12 repelling beads joined by 12 springs

Classical beads a to l move in three dimensions. Each of the springs ab, bc, bl, cd, de, df, fg, gh, gi, ij, jk, jl has the energy r²/2, and each of the 66 pairs of beads adds 1/r, r being their distance. Springs can cross. Enclose the lowest energy E₀.

Bounds are rounded outwards (lower ones down, upper ones up), the best c down, and energies in other dimensions up. Gaps come from the printed bounds.

For any w > 0, 1/r ≥ m(w) − wr²/2 with m = (3/2)w^(1/3), and equality at w = 1/r³. Giving each pair a weight w leaves Σ m(w) plus a quadratic form in the positions, with the matrix Ω = L − L(w), where L is the springs' graph Laplacian and L(w) that of the weights. So Ω ⪰ 0 proves E₀ ≥ Σ m(w).

Equal weights. The degrees are 1, 3, 2, 3, 1, 2, 3, 1, 2, 3, 1, 2, and det(λ − L) = λ(λ − 2)(λ² − 4λ + 2)(λ² − 6λ + 6)(λ³ − 6λ² + 8λ − 2)². Its lowest nonzero root, 0.3249, must cover the eigenvalue 12w of L(w), so w = 0.02707 (rounded down) and E₀ ≥ 29.72.

Paths. There are 12, 16, 16, 16, 4, 2 pairs at graph distances D = 1, 2, 3, 4, 5, 6. Try w = c/D³. By Cauchy–Schwarz a pair's r² is at most D times the sum of r² along a shortest path, so it loads each spring there by c/D², shared equally among such paths. The loads, divided by c, are
bc bl cd df fg gi ij jl: 1 + 3/4 + 5/9 + 6/16 + 2/25 + 1/36 = 2.7883
ab de gh jk: 1 + 2/4 + 2/9 + 4/16 + 1/25 + 1/36 = 2.04
Loads up to 1 keep Ω ⪰ 0, so c ≈ 0.3586. The unrounded c gives m ≈ 1.0657, 0.5329, 0.3552, 0.2664, 0.2131, 0.1776 and E₀ ≥ 32.46. Testing Ω directly allows c = 0.4556, for 35.16.

Free weights. E is convex in the Gram matrix of the beads, so its minimum in 11 dimensions is easy to find, and its unrounded distances give the best w, here rounded down.
pairs | D | r | w | m
ab de gh jk | 1 | 1.254 | 0.507 | 1.19608
bc bl cd df fg gi ij jl | 1 | 1.483 | 0.306 | 1.01080
ac al ce ef fh hi ik kl | 2 | 2.401 | 0.0722 | 0.62460
bd bj dg gj | 2 | 2.894 | 0.0412 | 0.51807
cf cl fi il | 2 | 2.504 | 0.0637 | 0.59906
ad aj be bk dh eg gk hj | 3 | 3.884 | 0.017 | 0.38569
bf bi cg cj di dl fj gl | 3 | 3.528 | 0.0227 | 0.42472
ae ak eh hk | 4 | 4.668 | 0.00983 | 0.32132
af ai ch ck ei el fk hl | 4 | 4.721 | 0.0095 | 0.31769
bg dj | 4 | 4.093 | 0.0145 | 0.36577
ci fl | 4 | 3.541 | 0.0225 | 0.42347
ag bh dk ej | 5 | 5.347 | 0.00654 | 0.28051
ah ek | 6 | 6.601 | 0.00347 | 0.22709
Ω has the diagonal 0.266, 1.698, 1.029, 1.698, 0.266, 1.029, 1.698, 0.266, 1.029, 1.698, 0.266, 1.029, and exact elimination finds only the positive pivots 0.266, 0.784, 0.610, 1.00, 0.09, 0.295, 0.559, 0.09, 0.147, 0.04, 0.003. So E₀ ≥ 35.800. Weights of 14 digits (0.01 s) give 35.819985, and with the best of 150 descents in 3D,
35.819985 ≤ E₀ ≤ 35.819986.

Relative to the upper bound, the gap is 17% with equal weights, 9.4% with paths, 1.8% with the best c and under 0.0001% with free weights. The relaxed optimum spans 2 dimensions (numerically), with Σx² = 36.4, 36.4 along its principal axes. In a ground state the form ½ Σ Ω_ij x_i·x_j of the 14-digit weights can't exceed their gap, 1×10⁻⁶. Past its lowest 3, the eigenvalues of that Ω exceed 0.074, so the squared distances from a plane sum to at most 3×10⁻⁵. In 1D the best found is 48.670.